Quantum Max Cut on a bipartite graph with 6 vertices and 8 edges

On 6 qubits, hᵢⱼ = (1 − SWAPᵢⱼ)/2 projects on a singlet. Bound the top eigenvalue λ of Σ hᵢⱼ over the 8 edges 1–2, 1–4, 2–3, 2–5, 3–4, 3–6, 4–5, 5–6.

Bounds are rounded outwards (lower ones down, upper ones up). Percentages come from the printed bounds, and the share of λ that the matching achieves is rounded down.

Any state's score bounds λ from below. A maximum cut, {1,3,5} | {2,4,6}, takes every edge, and scores 8/2 as a product state. Singlets on the matching 1–4, 2–5, 3–6 leave 1/4 on the other edges, and score 3 + 5/4 = 4.25.

From above, a star of d edges has Σh ≤ (d+1)/2, so the positive parts of 2⟨h⟩ − 1 form a fractional matching. Its dual, yᵢ + yⱼ ≥ 1 with y = 1 on {1,3,5} (0 elsewhere), gives λ ≤ (8 + 3)/2 = 5.5.

Squares of Hermitian operators are nonnegative, and expand by h² = h and {hᵢⱼ, hᵢₖ} = (hᵢⱼ + hᵢₖ − hⱼₖ)/2. Images are under the 8 symmetries generated by (3 5) and (1 6)(2 3)(4 5).
  (3 − 2(h₁₂ + h₁₄))² = 9 − 6(h₁₂ + h₁₄) − 2h₂₄, weight 31, 2 images
  (9 − 5h₁₂ − 4(h₂₃ + h₂₅))² = 81 − 45h₁₂ − 38(h₂₃ + h₂₅) − 10(h₁₃ + h₁₅) − 8h₃₅, weight 6, 4 images
The weighted sum is ≥ 0, with constant 2×31×9 + 4×6×81 = 2502. Dropping non-edges, each coefficient of −h should reach 456:
  1–2, 1–4, 3–6, 5–6: 31×6 + 6×45 = 456
  2–3, 2–5, 3–4, 4–5: 2×6×38 = 456
So λ ≤ 2502/456 < 5.4869.

Diagonalization certifies 5.41421 ≤ λ ≤ 5.41422. Measured from the lower end, the stars are 1.6% off and these squares 1.3%. At level k of a hierarchy, a semidefinite program finds the best sum of squares of degree-k polynomials in Paulis or swaps:
  Pauli level 1 (5 moments): λ ≤ 8.0001, 48% off
  swap level 1 (16 moments): λ ≤ 5.41422, <0.001% off
  Pauli level 2 (16 moments): λ ≤ 5.41422, <0.001% off
  swap level 2 (21 moments, 0.1 s): λ ≤ 5.41422, <0.001% off

Total spin 3 scores 0. For each lower total spin S, the top eigenvalue, and its bound from swap level 1 with ⟨hS²⟩ = S(S+1)⟨h⟩ imposed:
  S = 2, irrep [5,1], dimension 6 − 1 = 5: x/2 ≈ 2.781, where x² − 7x + 8 = 0; bound 2.781
  S = 1, irrep [4,2], dimension 15 − 6 = 9: x/2 ≈ 4.571, where x³ − 19x² + 112x − 200 = 0; bound 4.571
  S = 0, irrep [3,3], dimension 20 − 15 = 5: x/2 ≈ 5.414, where x² − 16x + 56 = 0; bound 5.415
Only S = 0 has a bound reaching λ.

By the printed squares alone, the matching achieves 4.25/5.4869 ≥ 77.4% of λ.